A Delsarte–Yudin test of the axes through a cyclic code of length 8 and dimension 4 over GF(3) as a ground state of exp(−2r²) on ℝP¹⁵

N = 81 undirected axes in ℝ¹⁶ act as classical particles. Two at an angle θ have the distance r = sin θ. The energy E sums exp(−2r²) over all 3240 pairs, and E₀ is its minimum. The candidate is the axes through the sequences of length 8 over GF(3) that obey the linear recurrence with characteristic polynomial z⁴ + z³ + z + 2, with each symbol replaced by a vertex of an equilateral triangle centred at 0 and the whole vector normalized.

Bounds are rounded outwards (lower ones down, upper ones up). Unlike other decimals, differences from a bound (also as percentages) use its printed value.

Words that differ in w places have the inner product 1 − (3/16)w. The code is linear, and listing it gives each word's partners as 20 at w = 4, 32 at w = 5, 8 at w = 6, 16 at w = 7, 4 at w = 8. For axes these inner products are squared.

With t = cos²θ, a pair has f(t) = exp(2t − 2). The zonal polynomials of ℝP¹⁵ are P₁ = (16t − 1)/15, P₂ = (120t² − 36t + 1)/85, P₃ = (704t³ − 440t² + 60t − 1)/323, … Decimals are calculated from unrounded values, and then rounded.
t | partners n | f | P₁ | P₂ | P₃
1/256 | 32 | 0.136397 | −1/16 | 83/8192 | −0.0023910
1/64 | 8 | 0.139631 | −1/20 | 239/43520 | −685/1323008
1/16 | 20 | 0.153355 | 0 | −5/544 | 77/20672
25/256 | 16 | 0.164526 | 3/80 | −11233/696320 | 0.0040832
1/4 | 4 | 0.22313 | 1/5 | −1/170 | −5/646
So E/N = ½ Σ n f = 6.03689. The candidate's structure factors S_k = 1 + Σ n P_k are S₁ = 0, S₂ = 7857/8704, S₃ = 1.0282, so it's a 1-design. Any configuration's S_k are sums of squares, and for h = Σ c_k P_k,
2E/N = 81c₀ − h(1) + Σ n (f − h) + Σ_(k≥1) c_k S_k.
A bound needs h ≤ f and c₁, c₂, … ≥ 0.

With S₁ = 0 the 80 partners have the mean t = 13/256, so Jensen's inequality suggests a tangent nearby. At t = 1/20, f = 0.149569 and f′ = 0.299137, so the tangent is h = 0.153308 + 0.280441 P₁. The slack f − h = (t − 1/20)² f⁽²⁾(ξ)/2 is nonnegative, like every derivative of f. Hence E₀/N ≥ (81c₀ − h(1))/2 ≈ (81 × 0.153308 − 0.433749)/2, and
5.9920 ≤ E₀/N ≤ 6.0369.

These bounds differ by 0.0449, which is 24% of the 0.188 saved over random positions. Of the slack, 22.0% comes from t = 1/256, 3.1% from t = 1/64, 1.1% from t = 1/16, 12.5% from t = 25/256 and 61.3% from t = 1/4. The candidate is not a ground state: numerical descent reaches a verified E/N ≤ 5.9993, which is below the candidate's E/N by 0.0376, or 84% of the gap. So 5.9920 ≤ E₀/N ≤ 5.9993.